Boundary terms in a cluster bound for the Hubbard model with exchange on a chain with triangles and five sites per cell at n = 1

Spin-½ electrons move on an infinite one-dimensional lattice with sites A, B, C, D and E in each cell. Each cell's bonds, with the far end's cell offset in brackets, are of four types:
  α: A–B, A–E, B–C, C–E
  β: B–D, E–D(1)
  γ: B–E
  δ: E–B(1)
Coordination numbers are 2 for A, C and D, and 5 for B and E.

  H = Σ_bonds [−t T_ij + J S_i·S_j] + Σ_sites U d_i,

with T_ij = Σ_σ (c†_iσ c_jσ + h.c.), n_i = n_i↑ + n_i↓, d_i = n_i↑ n_i↓ and S_i the spin at i. Here t = 1, J = 0.5 and U = 3. There is n = 1 electron per site, and e is the ground-state energy per site.

Take the cluster A0 B0 C0 E0 B1 D1, with sites numbered 1 to 6 in that order. Sites are named by position, so B1 is site B of cell 1. Which equalities between the means of equivalent operators raise its lower bound on e most, once the weights of H's own terms are optimized?

Bounds are rounded outwards (lower ones down, upper ones up). Gaps and percentages come from the printed numbers.

Averaging a ground state over the lattice's symmetries keeps its energy and gives equivalent terms equal means. The equivalent sites are A ~ C and B ~ E. So if a cluster operator h has the same total coefficient, for each type of term, as one cell of H − μ Σ n_i, then 5e − 5μ = ⟨h⟩, which is at least the lowest level λ of h over all sectors of particle number and Sᶻ. Each bound has its own best μ, and a cluster's means refer to a mixture of the lowest states of h with the right density. The cluster has the bonds α 12 14 23 34, β 46 56, γ 24, δ 45. Equal weights give
  h = −(T_12 + T_14 + T_23 + T_24 + T_34 + T_45 + T_46 + T_56) + 3(d_1 + d_3 + d_6) + 2(d_2 + d_4 + d_5) + 0.5(S_1·S_2 + S_1·S_4 + S_2·S_3 + S_2·S_4 + S_3·S_4 + S_4·S_5 + S_4·S_6 + S_5·S_6) − μ[(n_1 + n_3 + n_6) + (2/3)(n_2 + n_4 + n_5)],
and e ≥ −1.08239 at μ ≈ 2.09. The largest sector has 400 states. Some of the means that should agree are (uncertified)
  d_2 0.133, d_4 0.107, d_5 0.080;
  T_12 0.945, T_14 0.696;
  S_1·S_2 −0.132, S_1·S_4 −0.057;
  T_46 0.773, T_56 1.511;
  S_4·S_6 −0.075, S_5·S_6 −0.424;
  n_2 0.869, n_4 0.765, n_5 0.825.
The optimized weights, at μ = 2.1, round to
  h = −1.29(T_12 + T_23)/2 − 2.71(T_14 + T_34)/2 − 1.45 T_46 − 0.55 T_56 − T_24 − T_45 + 0.34(S_1·S_2 + S_2·S_3)/2 + 1.66(S_1·S_4 + S_3·S_4)/2 + 0.58 S_4·S_6 + 0.42 S_5·S_6 + 0.5 S_2·S_4 + 0.5 S_4·S_5 + 6(d_1 + d_3)/2 + 1.23 d_2 + 4.37 d_4 + 0.4 d_5 + 3 d_6 − 4.2(n_1 + n_3)/2 − 1.09 n_2 − 2.51 n_4 − 0.6 n_5 − 2.1 n_6.
With 0, 1, 2, … electrons the lowest levels are about 0.00, −5.28, −10.01, −12.22, −14.03, −15.437, −15.437, −15.34, −15.03, −14.14, −13.00, −9.94, −6.00. The proved minimum gives e ≥ [−15.43747 + 2.1 × 5]/5 ≥ −0.98750. A separate certificate, not shown, has less rounded coefficients, and its own minimum over all particle numbers gives −0.98708.

Upper bounds come from trial states. Uncorrelated sites, filled at random so as to minimize just the on-site terms, have energy 0. A Hartree–Fock state (local spins up to 0.35, a net spin of 0.10 per site) gives e ≤ −0.81780. Matrix-product states of bond dimension 16, 40 and 100 give e ≤ −0.93131, −0.93330 and −0.93359. A gap is the distance from a lower bound to −0.93359, relative to the energy 0.93359 gained over the uncorrelated sites.

If operators F and G are equivalent in the lattice, a multiple of F − G may be added to h, and the best one forces ⟨F⟩ = ⟨G⟩. Below, operators are averaged over the permutations generated by (1 3). We write X_ij = Σ_σ (c†_iσ c_jσ + h.c.) n_i,−σ, Y_ij = Σ_σ (c†_iσ c_jσ + h.c.)(n_i,−σ − n_j,−σ)², S_ij = ½ c†_i σ c_j + h.c. (σ being the Pauli matrices) and R_kij = c†_k↑ c†_k↓ (c_i↓ c_j↑ + c_j↓ c_i↑) + h.c. For the five types of operator whose means disagree most, among simple ones on up to three orbitals, imposing just the most violated relation gives
  X_12 − X_14, with mean 0.062: e ≥ −0.98483;
  R_213 − R_413, with mean 0.057: e ≥ −0.98493;
  S_1·S_23 − S_1·S_34, with mean 0.049: e ≥ −0.98465;
  X_65 − X_64, with mean 0.032: e ≥ −0.98663;
  n_1 n_3 n_4 − n_1 n_2 n_3, with mean 0.026: e ≥ −0.98635.
Each step below makes such trials and keeps the best, reoptimizing all coefficients. An arrow is a translation, and ~ another symmetry.
step | F | G | their sites | ⟨F⟩, ⟨G⟩ before | both after | lower bound | its rise as a share of the starting gap
1 | S_1·S_23 | S_1·S_34 | A0 B0 C0 ~ A0 C0 E0 | 0.136, 0.087 | 0.098 | −0.98465 | 4.5%
2 | X_12 | X_14 | A0 B0 ~ A0 E0 | 0.499, 0.444 | 0.466 | −0.98271 | 3.6%
3 | X_21 | X_41 | B0 A0 ~ E0 A0 | 0.367, 0.348 | 0.355 | −0.98168 | 1.9%
4 | n_1 n_3 n_4 | n_1 n_2 n_3 | A0 C0 E0 ~ A0 B0 C0 | 0.889, 0.858 | 0.883 | −0.98080 | 1.6%
5 | S_5·S_46 | S_4·S_56 | B1 E0 D1 ~ E0 B1 D1 | −0.129, −0.148 | −0.139 | −0.98037 | 0.8%
6 | X_65 | X_64 | D1 B1 ~ D1 E0 | 0.544, 0.502 | 0.516 | −0.97955 | 1.5%
7 | Y_46 | Y_56 | E0 D1 ~ B1 D1 | 0.682, 0.648 | 0.676 | −0.97891 | 1.2%
8 | X_24 | X_42 | B0 E0 ~ E0 B0 | 0.345, 0.326 | 0.332 | −0.97858 | 0.6%
9 | n_4 T_12 | n_2 T_14 | E0 A0 B0 ~ B0 A0 E0 | 0.605, 0.596 | 0.602 | −0.97840 | 0.3%
10 | R_134 | R_123 | A0 C0 E0 ~ A0 B0 C0 | −0.057, −0.064 | −0.060 | −0.97828 | 0.2%
11 | R_546 | R_456 | B1 E0 D1 ~ E0 B1 D1 | 0.146, 0.137 | 0.141 | −0.97821 | 0.1%
12 | n_2 T_13 | n_4 T_13 | B0 A0 C0 ~ E0 A0 C0 | −0.463, −0.469 | −0.465 | −0.97818 | 0.1%

At step 3 the largest mismatch, 0.033 between X_65 and X_64, would have gained 0.00043, against 0.00103 for the one kept.

Optimizing the weights of H's terms imposes 8 relations and gives −0.98708. Whole families, with P_ij = c†_i↑ c†_i↓ c_j↓ c_j↑ + h.c., add to that:
family | more relations | lower bound | share of that gap closed
+ X_ij | 6 | −0.98046 | 12%
+ d_i d_j | 2 | −0.98364 | 6.4%
+ S_k·S_ij | 4 | −0.98384 | 6.1%
+ d_k S_i·S_j | 4 | −0.98398 | 5.8%
+ P_ij | 2 | −0.98414 | 5.5%
+ R_kij | 4 | −0.98416 | 5.5%
+ n_i d_j | 6 | −0.98420 | 5.4%
+ n_k S_i·S_j | 4 | −0.98498 | 3.9%
+ d_k T_ij | 4 | −0.98580 | 2.4%
+ n_i n_j | 2 | −0.98615 | 1.7%
+ n_k T_ij | 4 | −0.98627 | 1.5%
+ n_k n_i n_j | 1 | −0.98635 | 1.4%
+ Y_ij | 2 | −0.98686 | 0.4%
+ the families on up to two orbitals together | 20 | −0.97916 | 15%
+ the families on up to three orbitals together | 45 | −0.97699 | 19%
The first eight families' largest mismatches at the optimized weights are X_12 0.507 against X_14 0.445; d_1 d_4 0.011 against d_1 d_2 0.004; S_1·S_23 0.136 against S_1·S_34 0.087; d_4 S_1·S_3 −0.015 against d_2 S_1·S_3 −0.033; P_14 0.060 against P_12 0.042; R_213 0.180 against R_413 0.123; n_4 d_1 0.106 against n_2 d_1 0.089; n_4 S_1·S_3 −0.030 against n_2 S_1·S_3 −0.054.
The last row took 2 s from a warm start, and the twelve chosen relations reach 88% of its gain over their starting point.

The gap 0.04340 of the best bound splits among the terms of H by the difference of their uncertified means:
term | coefficient per site | mean in the bound | in the best trial state | part of the gap
d_i on A and C | 1.2 | 0.1564 | 0.1081 | −0.058
d_i on B and E | 1.2 | 0.1382 | 0.1447 | 0.008
d_i on D | 0.6 | 0.1403 | 0.1970 | 0.034
T_ij on α bonds | −0.8 | 0.7953 | 0.7658 | 0.024
S_i·S_j on α bonds | 0.4 | −0.1389 | −0.1483 | −0.004
T_ij on β bonds | −0.4 | 0.9717 | 1.0105 | −0.016
S_i·S_j on β bonds | 0.2 | −0.1848 | −0.1899 | −0.001
T_ij on γ bonds | −0.2 | 0.7165 | 0.5555 | 0.032
S_i·S_j on γ bonds | 0.1 | −0.0583 | −0.0212 | 0.004
T_ij on δ bonds | −0.2 | 0.7057 | 0.6188 | 0.017
S_i·S_j on δ bonds | 0.1 | −0.0689 | −0.0412 | 0.003

Result: −0.97699 ≤ e ≤ −0.93359, a gap of 4.6%. The lower bound comes from adding the families on up to three orbitals together, by a separate certificate that is not shown. The best mean-field energy found, −0.81780, is too high by 0.11579 to 0.15919.